Which solvable potential comes closest to a three-quarter-power potential for bottomonium?

In the continuum in three dimensions, H = −0.2∇² + V(r), in GeV and GeV⁻¹, for two quarks of mass 5, with V(r) = −0.6/r^(3/4) + 0.3r^(3/4). With n radial nodes, bound the levels (n = 0, ℓ = 3), (n = 2, ℓ = 1), (n = 0, ℓ = 4) and (n = 0, ℓ = 6) by pointwise comparison with solvable potentials. Errors, in brackets, are relative to the kinetic energy.

Bounds are rounded outwards (lower ones down, upper ones up). Errors and the gap come from the printed numbers.

Let U be V plus the centrifugal term. If U − W ≥ c everywhere, min–max puts each level above c plus W's level, and U − W ≤ c puts it below. Each c is proved in interval arithmetic, for rounded parameters. Only some of the forms tried are listed. On each side the last is the best, leaving aside any that barely improves on a simpler one. Errors are measured from the middle of the node count's interval.

For n = 0, ℓ = 3, U = −0.6/r^(3/4) + 0.3r^(3/4) + 2.4/r², and a validated node count gives 0.82267 < E < 0.82268, with a kinetic energy near 0.367.
- The Coulomb form, W = 0.2[s(s − 1)/r² − b/r], has the level 0.2[−b²/(2n + 2s)²]. With s = 4 and b = 10.7: W = 2.4/r² − 2.14/r and U − W ≥ 1.1339, tightest at r ≈ 3.0. Adding 0.2[−(10.7/8)²] ≈ −0.3578 gives E ≥ 0.776 (13%).
- The Pöschl–Teller form, W = 0.2[α²s(s − 1)/sinh²(αr) − α²b(b + 1) sech²(αr)], has the level 0.2[−α²(b − s − 2n)²] if b > s + 2n. With α = 0.21, s = 3.47 and b = 10.9: W = 0.075595338/sinh²(0.21r) − 1.1440422 sech²(0.21r) and U − W ≥ 1.30644, tightest at r ≈ 2.2. Adding 0.2[−(0.21·7.43)²] ≈ −0.48691 gives E ≥ 0.8195 (0.87%).
- From below, the search found no gain from moving s away from 4 in the Coulomb form.
- The oscillator form, W = 0.2[s(s − 1)/r² + b²r²], has the level 0.2[b(4n + 2s + 1)]. With s = 4 and b = 0.409: W = 2.4/r² + 0.0334562r² and U − W ≤ 0.1252, tightest at r ≈ 3.3. Adding 0.2[0.409·9] ≈ 0.7362 gives E ≤ 0.862 (11%).
- The trigonometric Rosen–Morse form, W = 0.2[s(s − 1)α²/sin²(αr) − bα cot(αr)], has the level 0.2[−b²/(2n + 2s)² + α²(n + s)²] inside a wall at π/α. With α = 0.29, s = 4.76 and b = 10.8: W = 0.301037632/sin²(0.29r) − 0.6264 cot(0.29r) and U − W ≤ 0.70187, tightest at r ≈ 2.2. Adding 0.2[1.3804² − (10.8/9.52)²] ≈ 0.12370 gives E ≤ 0.8256 (0.80%).
- From above, the search found no gain from moving s away from 4 in the oscillator form.
The gap is 1.7%. This is how far the two best curves lie from U:
r | 1.6 | 2.3 | 3.2 | 4.1 | 5.2
probability inside r | 2% | 14% | 51% | 84% | 98%
Pöschl–Teller, below | 0.01515 | 0.00007 | 0.00139 | 0.00099 | 0.01413
trigonometric Rosen–Morse, above | 0.01071 | 0.00020 | 0.00127 | 0.00102 | 0.01714

For n = 2, ℓ = 1, U = −0.6/r^(3/4) + 0.3r^(3/4) + 0.4/r², and a validated node count gives 1.0037 < E < 1.0038, with a kinetic energy near 0.417.
- Coulomb, with s = 2 and b = 10.7: W = 0.4/r² − 2.14/r and U − W ≥ 1.1339, tightest at r ≈ 3.0. Adding 0.2[−(10.7/8)²] ≈ −0.3578 gives E ≥ 0.776 (55%).
- Pöschl–Teller, with α = 0.24, s = 1.54 and b = 10.6: W = 0.009580032/sinh²(0.24r) − 1.4164992 sech²(0.24r) and U − W ≥ 1.2675, tightest at r ≈ 5.0. Adding 0.2[−(0.24·5.06)²] ≈ −0.2950 gives E ≥ 0.972 (7.6%).
- Oscillator, with s = 2 and b = 0.323: W = 0.4/r² + 0.0208658r² and U − W ≤ 0.3102, tightest at r ≈ 4.5. Adding 0.2[0.323·13] ≈ 0.8398 gives E ≤ 1.150 (35%).
- Trigonometric Rosen–Morse, with α = 0.32, s = 2.69 and b = 8.14: W = 0.093104128/sin²(0.32r) − 0.52096 cot(0.32r) and U − W ≤ 0.7314, tightest at r ≈ 1.0 and 5.1. Adding 0.2[1.5008² − (8.14/9.38)²] ≈ 0.2999 gives E ≤ 1.032 (6.8%).

For n = 0, ℓ = 4, U = −0.6/r^(3/4) + 0.3r^(3/4) + 4/r², and a validated node count gives 0.98215 < E < 0.98216, with a kinetic energy near 0.392.
- Coulomb, with s = 5 and b = 13.8: W = 4/r² − 2.76/r and U − W ≥ 1.3211, tightest at r ≈ 3.6. Adding 0.2[−(13.8/10)²] ≈ −0.3809 gives E ≥ 0.940 (11%).
- Pöschl–Teller, with α = 0.17, s = 4.4 and b = 14.4: W = 0.0864688/sinh²(0.17r) − 1.2817728 sech²(0.17r) and U − W ≥ 1.5583, tightest at r ≈ 2.8 and 4.7. Adding 0.2[−(0.17·10)²] ≈ −0.57800 gives E ≥ 0.9803 (0.47%).
- Oscillator, with s = 5 and b = 0.357: W = 4/r² + 0.0254898r² and U − W ≤ 0.2288, tightest at r ≈ 3.9. Adding 0.2[0.357·11] ≈ 0.7854 gives E ≤ 1.015 (8.4%).
- Trigonometric Rosen–Morse, with α = 0.23, s = 6.18 and b = 15.6: W = 0.338691192/sin²(0.23r) − 0.7176 cot(0.23r) and U − W ≤ 0.8987, tightest at r ≈ 2.9. Adding 0.2[1.4214² − (15.6/12.36)²] ≈ 0.08548 gives E ≤ 0.9842 (0.52%).

For n = 0, ℓ = 6, U = −0.6/r^(3/4) + 0.3r^(3/4) + 8.4/r², and a validated node count gives 1.24901 < E < 1.24902, with a kinetic energy near 0.442.
- Coulomb, with s = 7 and b = 20.6: W = 8.4/r² − 4.12/r and U − W ≥ 1.6461, tightest at r ≈ 4.8. Adding 0.2[−(20.6/14)²] ≈ −0.4330 gives E ≥ 1.213 (8.1%).
- Pöschl–Teller, with α = 0.13, s = 6.29 and b = 20.5: W = 0.112466458/sinh²(0.13r) − 1.489735 sech²(0.13r) and U − W ≥ 1.93038, tightest at r ≈ 5.8. Adding 0.2[−(0.13·14.21)²] ≈ −0.68250 gives E ≥ 1.2478 (0.27%).
- Oscillator, with s = 7 and b = 0.294: W = 8.4/r² + 0.0172872r² and U − W ≤ 0.3917, tightest at r ≈ 5.1. Adding 0.2[0.294·15] ≈ 0.8820 gives E ≤ 1.274 (5.7%).
- Trigonometric Rosen–Morse, with α = 0.18, s = 8.68 and b = 23.1: W = 0.431972352/sin²(0.18r) − 0.8316 cot(0.18r) and U − W ≤ 1.11604, tightest at r ≈ 4.0 and 6.0. Adding 0.2[1.5624² − (23.1/17.36)²] ≈ 0.13410 gives E ≤ 1.2502 (0.27%).

By these comparisons, the step from (n = 0, ℓ = 4) up to (n = 2, ℓ = 1) is between −0.013 and 0.052, which leaves their order open.